Two-photon Rabi model: fifth level of a sector

A doublet (σz = ±1, σ₊ = σ₋† = |↑⟩⟨↓|) couples to an untruncated oscillator a. In units of a's quantum,
H = a†a + 0.25σz + 0.3(a² + a†²)(σ₊ + σ₋).
Enclose the fifth-lowest eigenvalue E among the states that H connects to |0,↓⟩ (no quanta).

Bounds are rounded outwards (lower ones down, upper ones up). Gaps come from the printed numbers.

a²σ₊ annihilates |0,↓⟩, and a†²σ₊ and a†²σ₋ alternately generate |0,↓⟩, |2,↑⟩, |4,↓⟩, |6,↑⟩, |8,↓⟩, …. In this chain d(n) = ⟨n|H|n⟩ and β(n) = ⟨n−1|H|n⟩², counting sites from 0.
|4j,↓⟩: d(2j) = 4j − 0.25, β(2j) = 0.09(4j)(4j−1).
|4j+2,↑⟩: d(2j+1) = (4j+2) + 0.25 = 4j + 2.25, β(2j+1) = 0.09(4j+2)(4j+1).
Thus d = −0.25, 2.25, 3.75, 6.25, 7.75, 10.25, 11.75, 14.25, … and β = 0, 0.18, 1.08, 2.7, 5.04, 8.1, 11.88, 16.38, ….

For any weight q > 0, a link can lower the energy by at most qψ(n)² + (β/q)ψ(n−1)², by a completed square. So H ≥ diag R, with R(n) = d(n) − q(n) − β(n+1)/q(n+1) and q(0) = 0. For the tail, q(2j) = 0.4(4j) and q(2j+1) = 0.4(4j+2) give
R(2j) = 4j − 0.25 − 0.4(4j) − 0.225(4j+1) = 1.5j − 0.475,
R(2j+1) = 4j + 2.25 − 0.4(4j+2) − 0.225(4j+3) = 1.5j + 0.775.
Beyond site 14, R(n) ≥ R(15) = 11.275 ≥ x = 6.301, so there the pivots of H − x, eliminated inwards by p(n) = d(n) − x − β(n+1)/p(n+1), are at least q(n). From q(15) = 12, rounding down:
p(14): 21.449 − 78.3/12 → 14.924
p(13): 19.949 − 68.04/14.924 → 15.389
p(12): 17.449 − 58.5/15.389 → 13.647
p(11): 15.949 − 49.68/13.647 → 12.308
p(10): 13.449 − 41.58/12.308 → 10.07
p(9): 11.949 − 34.2/10.07 → 8.552
p(8): 9.449 − 27.54/8.552 → 6.228
p(7): 7.949 − 21.6/6.228 → 4.48
p(6): 5.449 − 16.38/4.48 → 1.792
p(5): 3.949 − 11.88/1.792 → −2.681
p(4): 1.449 + 8.1/2.681 → 4.47
p(3): −0.051 − 5.04/4.47 → −1.179
p(2): −2.551 + 2.7/1.179 → −0.261
p(1): −4.051 + 1.08/0.261 → 0.086
p(0): −6.551 − 0.18/0.086 → −8.645
With four negative pivots, Sylvester's law of inertia allows at most four levels below x, so E ≥ 6.301.

Cutting the chain after site 14 can only raise each level (Ritz). At x = 6.304, rounding up:
p(14): 21.446 → 21.446
p(13): 19.946 − 68.04/21.446 → 16.774
p(12): 17.446 − 58.5/16.774 → 13.959
p(11): 15.946 − 49.68/13.959 → 12.388
p(10): 13.446 − 41.58/12.388 → 10.09
p(9): 11.946 − 34.2/10.09 → 8.557
p(8): 9.446 − 27.54/8.557 → 6.228
p(7): 7.946 − 21.6/6.228 → 4.478
p(6): 5.446 − 16.38/4.478 → 1.789
p(5): 3.946 − 11.88/1.789 → −2.694
p(4): 1.446 + 8.1/2.694 → 4.453
p(3): −0.054 − 5.04/4.453 → −1.185
p(2): −2.554 + 2.7/1.185 → −0.275
p(1): −4.054 + 1.08/0.275 → −0.126
p(0): −6.554 + 0.18/0.126 → −5.125
Five are negative, so E < 6.304.

Likewise, with more digits and enough sites to converge, for levels 1 to 6:
level | uncoupled | lower | upper
1 | −0.25 | −0.3290 | −0.3289
2 | 2.25 | 1.5892 | 1.5893
3 | 3.75 | 3.1572 | 3.1573
4 | 6.25 | 4.6108 | 4.6109
5 | 7.75 | 6.3025 | 6.3026
6 | 10.25 | 7.9681 | 7.9682
Levels 3 and 4 stay at least 1.45 apart.

Levels 4 to 6 have the mean spacing D ≈ 1.68. Each row is a separate certificate, whose pivots keep more digits than the worked ones.
last site kept | lower (pivots) | upper (chain cut there) | gap/D | time
4 | 3.77 (tail) | 9.55 | 3.4 | 3 ms
6 | 5.27 (tail) | 7.28 | 1.2 | 4 ms
9 | 6.26 | 6.39 | 0.077 | 4 ms
12 | 6.3002 | 6.3050 | 0.0029 | 4 ms
15 | 6.302501 | 6.302563 | 3.7e-5 | 4 ms
19 | 6.302532298 | 6.302532394 | 5.7e-8 | 4 ms
(tail): set by the least R further out.

The uncertified eigenvector's largest weights are 22% on |12,↓⟩, 21% on |6,↑⟩ and 18% on |14,↑⟩, with ⟨a†a⟩ ≈ 10.6 and ⟨σz⟩ ≈ 0.002.